An electron in a plane with charges 1 and −0.25 at a separation of 1: a moment bootstrap for the energy, and which identities to add

An electron moves in the xz plane around two fixed point charges on the z axis: A, of charge 1, at z = −0.5, and B, of charge −0.25, at z = 0.5. Its distances are a from A and b from B. E is the ground-state energy. In atomic units, without the constant Coulomb energy between A and B,
  H = −∇²/2 + V, with V = 1/(4b) − 1/a.
A large variational calculation gives E ≈ −1.73266 (computed), and the continuum starts at 0. The task is to prove a lower bound without a basis set.

The configurations are |a − b| ≤ 1 ≤ a + b. Let c = (a² + b² − 1)/(2ab), the cosine of the angle between the directions to A and B. The lowest state is unique and has no nodes, so it is a function of a and b. With Δ = ∇²,
  |∇a|² = 1, |∇b|² = 1, ∇a·∇b = c, Δa = 1/a, Δb = 1/b.

Let ψ be the lowest state, ⟨X⟩ the mean of X with weight |ψ|², and g = ∇ ln ψ. For any function f, ⟨f(H − E)⟩ = 0, which after integrating by parts reads
  ⟨f|g|²/2 + f(V − E) − Δf/4⟩ = 0.
For any vector field Y, integrating by parts gives
  ⟨Y·g + div Y/2⟩ = 0,
where div(h∇v) = ∇h·∇v + hΔv. Here Y and ∇f must stay bounded near the charges, have no jumps, and grow at most like a power, so that no boundary term is left. The bootstrap keeps a few of these identities, forgets that they come from a wave function, and allows any probability distribution of the configuration and of g that satisfies them. The bound is the lowest energy of any allowed distribution. An identity that this distribution already satisfies can't improve it alone. One that it violates may not either, if other distributions tie with it. To prove a bound, add the identities with multipliers, so that f and Y become sums. Completing the square in g gives
  ⟨f(V − E) − Δf/4 + div Y/2 − |Y|²/(2f)⟩ ≤ 0, provided that f ≥ 0.
So if the function in these brackets is nowhere negative with E₀ in place of E, then (E − E₀)⟨f⟩ ≥ 0, and E ≥ E₀. “Proved” means that this was verified rigorously for all configurations by Bernstein subdivision. Proved bounds are rounded down, and the gaps and their percentages come from the bounds and E as printed. Limits are for ε → 0⁺, and a vanishing probability can still add to a mean that is large there. The distributions are rounded, so they meet even the kept identities only to within about 3% of their terms.

Each round scans a list of 28 simple identities for single additions, taking each f with its matching Y. It also looks for groups, by adding all the identities up to some degree and, if they gain, dropping the least useful in turn. It sets aside additions that gain too little, are numerically doubtful, or would bring more than 6 new identities or 17 in all. Of the rest it keeps the one with the largest estimate of ln(old gap/new gap)/(n + 1), even if another has a better bound. Here n is the number of identities added, and the gap is to the computed E. Any other additions shown are picked afterwards, and only if their bounds are worse and don't nearly tie. The tests on the distributions also come afterwards, and play no part in the choice.

Start with (1), (2) and (3):
  (1) f = 1: ⟨|g|²⟩/2 + ⟨1/b⟩/4 − ⟨1/a⟩ − E = 0.
  (2) Y = ∇a: ⟨∇a·g⟩ + ⟨1/a⟩/2 = 0.
  (3) Y = ∇b: ⟨∇b·g⟩ + ⟨1/b⟩/2 = 0.
With f = 1 and Y = 2.01∇a − 0.07∇b, E ≥ −1.882 is proved, which leaves a gap of 0.15 to the computed E.

Round 1. Some of the candidate identities:
  (4) f = a²: ⟨a²|g|²⟩/2 − 1 + ⟨a²/b⟩/4 − ⟨a⟩ − E⟨a²⟩ = 0.
  (5) Y = a²∇a: ⟨a²∇a·g⟩ + 3⟨a⟩/2 = 0.
  (6) Y = a²∇b: ⟨a²∇b·g⟩ + ⟨a²/b⟩/2 + ⟨ac⟩ = 0.
  (7) f = b: ⟨b|g|²⟩/2 − ⟨1/b⟩/4 + 1/4 − ⟨b/a⟩ − E⟨b⟩ = 0.
Adding identities to those kept so far would give (computed):
  (4), (5) and (6): E ≥ −1.779
  (7): E ≥ −1.769
Keep (7). With f = 1 + 0.04b and Y = 2.084∇a − 0.028∇b, E ≥ −1.77 is proved, which leaves a gap of 0.037.
The allowed distribution with the lowest energy is about this one (computed), which no wave function has:
  probability 0.8 at a = 0.35, b = 1.15 (on the side of A), with g = −1.99∇a + 0.027∇b
  probability 0.2 at a = 0.117, b = 0.883 (between A and B, on the side of A), with g = −2.01∇a + 0.027∇b

Round 2. Some of the candidate identities, tested on this distribution with E = −1.77:
  (8) f = ab: ⟨ab|g|²⟩/2 − ⟨a/b⟩/4 − ⟨b/a⟩/4 + ⟨a⟩/4 − ⟨b⟩ − ⟨c⟩/2 − E⟨ab⟩ = 0.
    Here the left side is 0.67 − 0.07 − 1.03 + 0.08 − 1.10 − 0.12 + 0.61 ≈ −0.96.
  (9) Y = ab∇a: ⟨ab∇a·g⟩ + ⟨b⟩ + ⟨ac⟩/2 = 0.
    Here the left side is −0.68 + 1.10 + 0.07 ≈ 0.49.
  (10) Y = ab∇b: ⟨ab∇b·g⟩ + ⟨a⟩ + ⟨bc⟩/2 = 0.
    Here the left side is −0.303 + 0.303 + 0.166 ≈ 0.166.
  (11) Y = b∇b: ⟨b∇b·g⟩ + 1 = 0.
    Here the left side is −0.63 + 1.00 ≈ 0.37.
  (12) Y = a∇b: ⟨a∇b·g⟩ + ⟨a/b⟩/2 + ⟨c⟩/2 = 0.
    Here the left side is −0.253 + 0.135 + 0.121 ≈ 0.003.
  (13) f = a: ⟨a|g|²⟩/2 − ⟨1/a⟩/4 − 1 + ⟨a/b⟩/4 − E⟨a⟩ = 0.
    Here the left side is 0.59 − 1.00 − 1.00 + 0.07 + 0.54 ≈ −0.80.
  (14) Y = a∇a: ⟨a∇a·g⟩ + 1 = 0.
    Here the left side is −0.60 + 1.00 ≈ 0.40.
Adding identities to those kept so far would give (computed):
  (8), (9) and (10): E ≥ −1.766
  (11), (12) and (13): E ≥ −1.755
  (12), (13) and (14): E ≥ −1.764
  (14): E ≥ −1.765
Keep (11), (12) and (13). Leaving one of them out would give, for example (computed):
  (11) and (12) alone: E ≥ −1.766
  (11) and (13) alone: E ≥ −1.760
With f = 1 − 0.015a + 0.033b and Y = 2.0585∇a + (−0.058 − 0.06a + 0.03b)∇b, E ≥ −1.756 is proved, which leaves a gap of 0.023.
The allowed distribution with the lowest energy is about this one (computed), which no wave function has:
  probability 0.38 at a = 0.415, b = 1.415 (on the axis, on the side of A), with g = −1.98∇a + 0.039∇b
  probability 0.35 at a = 0.76, b = 1.12 (on the side of A), with g = −2.01∇a + 0.068∇b
  probability 0.27 at a = 0.305, b = 0.695 (between A and B, on the side of A), with g = −2.02∇a + 0.054∇b
  probability 1.7ε at a = ε, b = 1 + ε (at A), with g = −1.99∇a + 0.027∇b

Round 3. Some of the candidate identities, tested on this distribution with E = −1.756:
  (15) f = b²: ⟨b²|g|²⟩/2 − 1 − ⟨b²/a⟩ + ⟨b⟩/4 − E⟨b²⟩ = 0.
    Here the left side is 2.57 − 1.00 − 4.54 + 0.28 + 2.34 ≈ −0.35.
  (16) Y = b²∇a: ⟨b²∇a·g⟩ + ⟨b²/a⟩/2 + ⟨bc⟩ = 0.
    Here the left side is −2.62 + 2.27 + 0.54 ≈ 0.19.
  (17) Y = b²∇b: ⟨b²∇b·g⟩ + 3⟨b⟩/2 = 0.
    Here the left side is −1.61 + 1.68 ≈ 0.07.
  (8) as above.
    Here the left side is 1.13 − 0.12 − 1.03 + 0.13 − 1.12 − 0.14 + 1.02 ≈ −0.13.
  (9) as above.
    Here the left side is −1.14 + 1.12 + 0.10 ≈ 0.08.
  (10) as above.
    Here the left side is −0.587 + 0.506 + 0.271 ≈ 0.190.
  (14) as above.
    Here the left side is −1.00 + 1.00 ≈ 0.00.
  (18) Y = b∇a: ⟨b∇a·g⟩ + ⟨b/a⟩/2 + ⟨c⟩/2 = 0.
    Here the left side is −2.21 + 2.06 + 0.14 ≈ −0.01.
Adding identities to those kept so far would give (computed):
  (15), (16) and (17): E ≥ −1.7515
  (8), (9), (15) and (17): E ≥ −1.7453
  (8), (9) and (10): E ≥ −1.7482
  (14): no gain (meaning under about 1% of what is left to gain)
  (18): E ≥ −1.7545
Keep (8), (9), (15) and (17). Leaving one of them out would give, for example (computed):
  (8), (15) and (17) alone: E ≥ −1.7489
  (9), (15) and (17) alone: no gain
With f = 1 − 0.053a + 0.141b + 0.06ab − 0.06b² and Y = (2.1662 + 0.03ab)∇a + (−0.0786 − 0.02a + 0.06b − 0.03b²)∇b, E ≥ −1.7458 is proved, which leaves a gap of 0.013.

Round 4. Some of the candidate identities:
  (19) f = a³: ⟨a³|g|²⟩/2 − 9⟨a⟩/4 + ⟨a³/b⟩/4 − ⟨a²⟩ − E⟨a³⟩ = 0.
  (20) Y = a³∇b: ⟨a³∇b·g⟩ + ⟨a³/b⟩/2 + 3⟨a²c⟩/2 = 0.
  (21) Y = a³∇a: ⟨a³∇a·g⟩ + 2⟨a²⟩ = 0.
Adding identities to those kept so far would give (computed):
  (18): no gain
  (6): no gain
  (19), (20) and (21): E ≥ −1.7400
Keep (19), (20) and (21). Leaving one of them out would give, for example (computed):
  (19) and (20) alone: E ≥ −1.7435
  (19) and (21) alone: E ≥ −1.7436
With f = 1 − 0.01a + 0.1134b + 0.04ab − 0.053b² + 0.005a³ and Y = (2.1358 + 0.07ab + 0.082a³)∇a + (−0.0827 − 0.07a + 0.084b − 0.04b² − 0.09a³)∇b, E ≥ −1.7403 is proved, which leaves a gap of 0.0076.

Round 5. Adding identities to those kept so far would give (computed):
  (18): no gain
  (5), (10) and (16): E ≥ −1.7382
  (10): E ≥ −1.7389
  (4), (5) and (6): E ≥ −1.7395
Keep (5), (10) and (16). Leaving one of them out would give, for example (computed):
  (10) and (16) alone: E ≥ −1.7387
  (5) and (16) alone: E ≥ −1.7398
With f = 1 − 0.0426a + 0.0138b + 0.036ab − 0.012b² + 0.005a³ and Y = (2.1003 − 0.09a² + 0.07ab − 0.1b² + 0.092a³)∇a + (−0.0581 − 0.153a − 0.0081b + 0.25ab − 0.02b² − 0.1a³)∇b, E ≥ −1.7384 is proved, which leaves a gap of 0.0057.

With 17 identities, the gap is 3.8% of the first one, and 0.33% of the binding energy.